Rydberg blockade on a 13-site patch of the triangular lattice, at detuning Δ = 2

13 atoms sit on a triangular grid of spacing 1 (dots are empty):
   .   1   .
 2   3   4   5
   6   7   8
 9  10  11  12
   .  13   .
A radius of 1.9 blockades 42 pairs. No such pair may be doubly excited. In units of half the Rabi frequency, H = −Σ σˣᵢ − Δk on the allowed configurations, where k counts excited atoms and Δ = 2. Bound the lowest energy E₀.

Bounds, including those on Hψ/ψ, ⟨k⟩ and the cliques' levels, are rounded outwards (lower ones down, upper ones up). Widths come from the printed bounds.

Keeping the blockade only inside the cliques {1,4,5}, {2,6,9}, {3,8,10}, {7,11,12,13} enlarges the space, which can only lower the energy. Each clique is then a superatom whose drive grows as √size, with lowest level −(2 + √(4 + 4×4))/2 > −3.237 and −(2 + √(4 + 4×3))/2 = −3, so E₀ ≥ −3.237 − 3×3 = −12.237.

Off-diagonal elements are ≤ 0, so E₀ ≥ min Hψ/ψ for any ψ > 0 (Barta). The N(k) configurations with k excitations leave at most F(k) atoms free to be excited. Take ψ = 0.94ᵏ. Then Hψ/ψ (last column) is lowest for an excited set that leaves the most free:
k | N | such a set | its free atoms | F | −k/0.94 − 2k − 0.94F ≥
0 | 1 | {} | {1…13} | 13 | −12.22
1 | 13 | {1} | {6,8…13} | 7 | −9.65
2 | 36 | {1,6} | {8,12,13} | 3 | −8.95
3 | 26 | {1,6,8} | {13} | 1 | −10.14
4 | 3 | {1,6,8,13} | {} | 0 | −12.26
So this ψ gives E₀ ≥ −12.26. From above, ψ = 2.1ᵏ weights the rows by N×4.41ᵏ ≈ 1, 57.3, 700, 2230, 1135. The unrounded weights give ⟨k⟩ ≥ 3.076, so E₀ ≤ −(2 + 2/2.1)⟨k⟩ ≤ −9.08.

Now let ψ be any function of k. Barta gives E₀ ≥ −10.12 if every ratio r(k) = ψ(k+1)/ψ(k) has F(k)r(k) ≤ 10.12 − 2k − k/r(k−1). Rounding each down:
  r(0) = 10.12/13 → 0.778
  r(1) = (10.12 − 2 − 1/0.778)/7 → 0.976
  r(2) = (10.12 − 4 − 2/0.976)/3 → 1.356
  r(3) = (10.12 − 6 − 3/1.356)/1 → 1.907
and finally 10.12 − 8 − 4/1.907 ≈ 0.022 ≥ 0. This is a tridiagonal eigenproblem with squared off-diagonals (k+1)F(k) = 13, 14, 9, 4. Rayleigh's upper bound replaces F(k) by its mean (k+1)N(k+1)/N(k), giving 13, 2²×36/13 ≈ 11.1, 3²×26/36 ≈ 6.50, 4²×3/26 ≈ 1.85.

Or each excited atom brings its own factor:
atoms | neighbours | factor | true occupation ≈
1, 2, 5, 9, 12, 13 | 1: {2,3,4,5,7} | 0.99 | 0.28
3, 4, 6, 8, 10, 11 | 3: {1,2,4,6,7,8,10} | 0.99 | 0.27
7 | 7: {1…6,8…13} | 0.1 | 0.0001
Of the 79 configurations, none is worse than the first of these three:
  {3,5,9,11} excited, none free: −8 − 4/0.99 ≥ −12.041
  {7} excited, none free: −2 − 1/0.1 ≥ −12.000
  none excited, all free: −12×0.99 − 0.1 ≥ −11.980
So E₀ ≥ −12.041, against −12.26 with one factor.

Barta's and Rayleigh's bounds, each optimized separately, with parameters counted after symmetry and widths relative to the 1.7404 that driving provably gains below −8:
  ψ(k), from the two tridiagonal eigenvalues (4 parameters): [−10.1113, −9.3066], 46%
  a factor per excited atom (3 parameters): [−12.0251, −9.2517], 159%
  × a function of k (6 parameters): [−10.1061, −9.3642], 43%
  × a factor per free atom (8 parameters): [−9.9231, −9.6402], 16%
  × pair factors at distance 2 in the blockade graph (11 parameters): [−9.7659, −9.7359], 1.7%
  eigenvector (all 79 configurations): [−9.7405, −9.7404]

Eigenvectors also give E₀ ≥ −8.9552 at Δ = 1.75 and −10.5719 at 2.25. By concavity in Δ, the ground state's ⟨k⟩ lies between 4(9.7404 − 8.9552) = 3.1408 and 4(10.5719 − 9.7404) = 3.326. So a measurement finds one of the 3 maximum independent sets with probability ≥ ⟨k⟩ − 3 ≥ 0.1408 (numerically 0.46).